Onsager's lower bound for Ts¹¹⁺

The tennessine ion Ts¹¹⁺ has 106 electrons and a fixed nucleus, with H = Σᵢ(−½∇ᵢ² − 117/rᵢ) + W (continuum, nonrelativistic, atomic units), where W sums 1/rᵢⱼ over 5565 pairs. Bound its lowest energy E by replacing W with a one-electron potential.

Bounds are rounded outwards (lower ones down, upper ones up). Gaps and percentages come from the printed numbers.

The Hartree–Fock determinant [Rn] 5f¹⁴ 6d⁶ ⁵D gives E ≤ −45370. Its repulsion, 16035, is a spherical Hartree energy of 16667 less X = 632 for exchange and self-interaction. Dropping W leaves hydrogenic shells with 2, 8, 18, 32 and 46 electrons, so E ≥ −117²(2/2 + 8/8 + 18/18 + 32/32 + 46/50) ≥ −67350.

Smear each electron into a unit cloud ∝ exp(−|x − xᵢ|²/s²). By Newton's theorem two clouds repel by at most 1/rᵢⱼ, and the 106 clouds minus any screening charge σ have positive Coulomb energy, a square that we drop. If σ is a sum of Gaussians with charges q and radii a,

W ≥ Σᵢu(rᵢ) − D,  u(r) = Σq erf(r/√(a² + s²))/r − 1/(√(2π)s),  D = ΣΣqq′/√(π(a² + a′²)).

The electrons are now independent, so E is at least the sum of the 106 lowest levels of −½∇² − 117/r + u, less D. One Gaussian, with q = 80.8, a = 0.18 and s = 0.046, makes u = 80.8 erf(r/√0.034516)/r − 1/(0.046√(2π)) and D = 80.8²/(0.18√(2π)) ≤ 14469.73. Sturm counts bound the levels from below, per electron: 1s² −6363.48, 2s² −1243.11, 2p⁶ −1239.17, 3s² −342.10, 3p⁶ −334.83, 3d¹⁰ −319.48, 4s² −111.36, 4p⁶ −104.75, 4d¹⁰ −90.43, 4f¹⁴ −65.36, 5s² −59.46, 5p⁶ −56.58, 5d¹⁰ −50.83, 5f¹⁴ −42.32, 6s² −39.51, 6p⁶ −38.06, 6d⁶ −35.20, so E ≥ −33284.50 − 14469.73 ≥ −47755.

Mean radii run from 0.013 to 1.2, so let each electron take, at each r, the allowed s that makes u largest. Each row refits the parameters (the first four rows start from the later ones), and its gap is measured from −45370.

Gaussians in σ | total charge | allowed widths | E ≥ | gap | gap/X | seconds
1 | 80.8 | 0.046 | −47755 | 2385 | 3.77 | 1
6 | 106.06 | 0.036 | −46745 | 1375 | 2.18 | 1
6 | 105.79 | 0.021, 0.078 | −46249 | 879 | 1.39 | 2
6 | 106.1 | 0.017, 0.043, 0.13 | −46116 | 746 | 1.18 | 2
1 | 79.5 | all | −47341 | 1971 | 3.12 | 0.8
2 | 97.8 | all | −46184 | 814 | 1.29 | 1
3 | 103 | all | −46012 | 642 | 1.02 | 2
4 | 104.4 | all | −45991 | 621 | 0.983 | 3
5 | 105.6 | all | −45987 | 617 | 0.976 | 4
6 | 105.9 | all | −45985 | 615 | 0.973 | 4

Of the first row's gap, more Gaussians alone remove 42%, free widths alone 17%, and both 74%.

With the single width 0.036, (q, a) = (0.76, 0.03), (3.5, 0.046), (12.9, 0.069), (33.3, 0.17), (34.9, 0.43), (20.7, 0.9) gives D ≤ 15869.91 and, per electron, the lower bounds 1s² −6253.93, 2s² −1169.27, 2p⁶ −1155.84, 3s² −326.99, 3p⁶ −315.02, 3d¹⁰ −288.01, 4s² −104.78, 4p⁶ −98.12, 4d¹⁰ −84.17, 4f¹⁴ −63.13, 5s² −38.73, 5p⁶ −35.66, 5d¹⁰ −29.63, 5f¹⁴ −21.56, 6s² −20.14, 6p⁶ −18.99, 6d⁶ −16.97, so E ≥ −30875.04 − 15869.91 ≥ −46745.

The last row's (q, a) = (1.5, 0.012), (4.7, 0.031), (12.5, 0.073), (31.4, 0.17), (36.7, 0.43), (19.1, 0.89) gives D ≤ 16564.19 (the unrounded sum of self-energies near 74.8, 284, 854, 2314, 1250, 164 and cross terms near 239, 286, 312, 144, 36.3, 836, 964, 451, 114, 2394, 1187, 302, 2812, 747, 800). At a few radii, with one term for each Gaussian and the smeared electron's self-energy last, adding the terms as rounded:

r | best s | u(r) | screened charge 117 − ru
0.01 | 0.0093 | 97 + 159 + 190 + 208 + 96 + 24 − 43 = 731 | 109.7
0.03 | 0.015 | 49 + 123 + 180 + 205 + 96 + 24 − 27 = 650 | 97.5
0.1 | 0.033 | 15.0 + 46.9 + 115.3 + 184.0 + 94.3 + 24.1 − 12.1 = 467.5 | 70.3
0.3 | 0.081 | 5.0 + 15.7 + 41.7 + 102.1 + 81.7 + 23.2 − 4.9 = 264.5 | 37.7
1 | 0.29 | 1.50 + 4.70 + 12.50 + 31.40 + 36.47 + 16.60 − 1.38 = 101.79 | 15.2
3 | 1.2 | 0.50 + 1.57 + 4.16 + 10.46 + 12.22 + 6.34 − 0.33 = 34.92 | 12.2

Its lowest levels, beside those of the bare nucleus:

subshell | electrons | −117²/2n² | level ≥ | running sum
1s | 2 | −6845 | −6125.63 | −12251.26
2s | 2 | −1711 | −1128.21 | −14507.68
2p | 6 | −1711 | −1102.37 | −21121.90
3s | 2 | −761 | −316.23 | −21754.36
3p | 6 | −761 | −302.42 | −23568.88
3d | 10 | −761 | −275.99 | −26328.78
4s | 2 | −428 | −97.77 | −26524.32
4p | 6 | −428 | −90.76 | −27068.88
4d | 10 | −428 | −77.35 | −27842.38
4f | 14 | −428 | −58.33 | −28659.00
5s | 2 | −274 | −30.79 | −28720.58
5p | 6 | −274 | −27.58 | −28886.06
5d | 10 | −274 | −21.63 | −29102.36
5f | 14 | −274 | −13.76 | −29295.00
6s | 2 | −190 | −10.99 | −29316.98
6p | 6 | −190 | −9.74 | −29375.42
6d | 6 | −190 | −7.56 | −29420.78

So E ≥ −29420.78 − 16564.19 ≥ −45985, and the gap of 615 is 1.4% of the upper bound's size and 3.8% of the repulsion. Deleting each Gaussian in turn, without refitting, costs 72, 362, 1345, 3762, 1800 and 191.

Evaluating each step in the determinant splits the gap (uncertified):

source | first row | last row
smearing | 890 | 267
square: clouds about their spherical mean | 527 | 343
square: that mean minus σ | 846 | 2
the rest: orbital relaxation, mesh and rounding | 122 | 3

The hole energy, u minus the potential of σ, stands in for exchange. Per electron:

orbital | ⟨r⟩ | s there | exchange | hole energy | ratio
1s | 0.013 | 0.010 | −41.5 | −63.2 | 1.5
2s | 0.054 | 0.022 | −17.7 | −30.7 | 1.7
2p | 0.045 | 0.019 | −17.7 | −34.0 | 1.9
3s | 0.13 | 0.039 | −9.50 | −17.1 | 1.8
3p | 0.12 | 0.037 | −9.38 | −18.0 | 1.9
3d | 0.11 | 0.035 | −9.28 | −19.1 | 2.1
4s | 0.27 | 0.073 | −5.26 | −9.64 | 1.8
4p | 0.26 | 0.070 | −5.11 | −9.88 | 1.9
4d | 0.25 | 0.067 | −4.87 | −10.1 | 2.1
4f | 0.23 | 0.062 | −4.53 | −10.3 | 2.3
5s | 0.52 | 0.14 | −2.86 | −5.26 | 1.8
5p | 0.53 | 0.14 | −2.71 | −5.21 | 1.9
5d | 0.55 | 0.15 | −2.40 | −5.01 | 2.1
5f | 0.60 | 0.16 | −1.88 | −4.53 | 2.4
6s | 1.0 | 0.29 | −1.18 | −2.44 | 2.1
6p | 1.1 | 0.33 | −1.03 | −2.30 | 2.2
6d | 1.2 | 0.37 | −0.852 | −2.00 | 2.3

Summed over the determinant's electrons, hole energies overshoot exchange by 43, 124, 165, 170, 83 and 17 in shells n = 1, 2, 3, 4, 5 and 6. The gap is 87 times the 6d orbital's binding energy, 7.06, far too coarse for ionization energies.